Stability against breakup of charges (−1, −3, +6, −2) of masses (3, 3, 2, 1) in a plane

Four point charges move in a continuous plane, with H = Σ pᵢ²/2mᵢ + Σᵢ<ⱼ qᵢqⱼ/rᵢⱼ and ħ = 1. Particles 1 to 4 have charges −1, −3, +6, −2 and masses 3, 3, 2, 1. E is the bottom of the spectrum, at zero total momentum. Labels such as 13 name groups of particles. Is there a bound state, and by how much?

All bounds are rounded outwards (lower ones down, upper ones up). Percentages come from the printed numbers and, except the first trial function's, are rounded down.

By the HVZ theorem the continuum starts at the lowest breakup into two fragments. A trial energy proves binding only against lower bounds on those. A fragment with no attraction counts as 0, and a pair with attraction −g/r and ν = 1/mᵢ + 1/mⱼ has −2g²/ν. Triples are bounded below by a verified local energy (Barta) or by their pairs. Upper bounds come from Gaussians or from their own breakups. Rounded outwards:
13: g = 6, ν = 5/6, energy −86.4
23: g = 18, ν = 5/6, energy −777.6
34: g = 12, ν = 1.5, energy −192
123: [−815.55, −812.67], at least 4.5% below its pair 23
134: [−250.62, −249.89], at least 30% below its pair 34
234: [−847.48, −843.82], at least 8.5% below its pair 23

The breakups are:
fragments | their charges | energy
234 + 1 | +1, −1 | [−847.48, −843.82]
123 + 4 | +2, −2 | [−815.55, −812.67]
14 + 23 | −3, +3 | −777.6
134 + 2 | +3, −3 | [−250.62, −249.89]
12 + 34 | −4, +4 | −192
13 + 24 | +5, −5 | −86.4
124 + 3 | −6, +6 | 0
The lowest is 234 + 1. If the lowest breakup has oppositely charged fragments, their 1/r tail binds them. Here every breakup is of that type. So the system is bound whatever a trial function gives.

A first trial function is exp(−Σ aᵢⱼrᵢⱼ²), with a₁₃ = 5.0, a₂₃ = 730, a₃₄ = 27 and the rest zero. Its kinetic energy is Σaν ≈ (5.0 × 5/6 + 730 × 5/6 + 27 × 1.5) ≈ 653. Each ⟨1/r⟩ is √(2π/Ω), where Ω is the pair's resistance in a network of conductances aᵢⱼ: Ω₁₂ = 0.2014, Ω₁₃ = 0.2000, Ω₁₄ = 0.2370, Ω₂₃ = 0.001370, Ω₂₄ = 0.03841, Ω₃₄ = 0.03704. The potential energy is 3 × 5.585 − 6 × 5.605 + 2 × 5.149 − 18 × 67.72 + 6 × 12.79 − 12 × 13.02 ≈ −1305. The total, about −652, is 23% short of −847.48.

Sums of such Gaussians, with every aᵢⱼ locally optimized as a random search adds terms, under a growing cap on their widths, give in ball arithmetic the upper bounds U. Margins are relative, and rounded down.
Gaussians | U | margin below −847.48 | below −843.82 (no proof) | seconds
1 | −661 | −22.1% | −21.7% | 0.02
3 | −818 | −3.48% | −3.06% | 0.07
8 | −843 | −0.529% | −0.0972% | 0.3
20 | −852.95 | 0.645% | 1.08% | 0.9
60 | −855.72 | 0.972% | 1.41% | 2.4
200 | −856.01 | 1.00% | 1.44% | 10

U first passes −847.48 with 20 Gaussians. The system is bound, by at least 8.53. A separate splitting of H into triples gives E ≥ −867.0, so the binding energy is at most 23.2.

In the last trial state (⟨1/r⟩ is rounded so as to raise the energy, and ⟨r⟩ is uncertified):
pairs | qᵢqⱼ | ⟨1/r⟩ | ⟨r⟩ | ⟨r⟩ of the pair alone
12 | +3 | 16.708 | 0.119 | –
13 | −6 | 18.154 | 0.119 | 0.0694
14 | +2 | 10.197 | 0.165 | –
23 | −18 | 85.617 | 0.0235 | 0.0231
24 | +6 | 17.586 | 0.108 | –
34 | −12 | 19.834 | 0.106 | 0.0625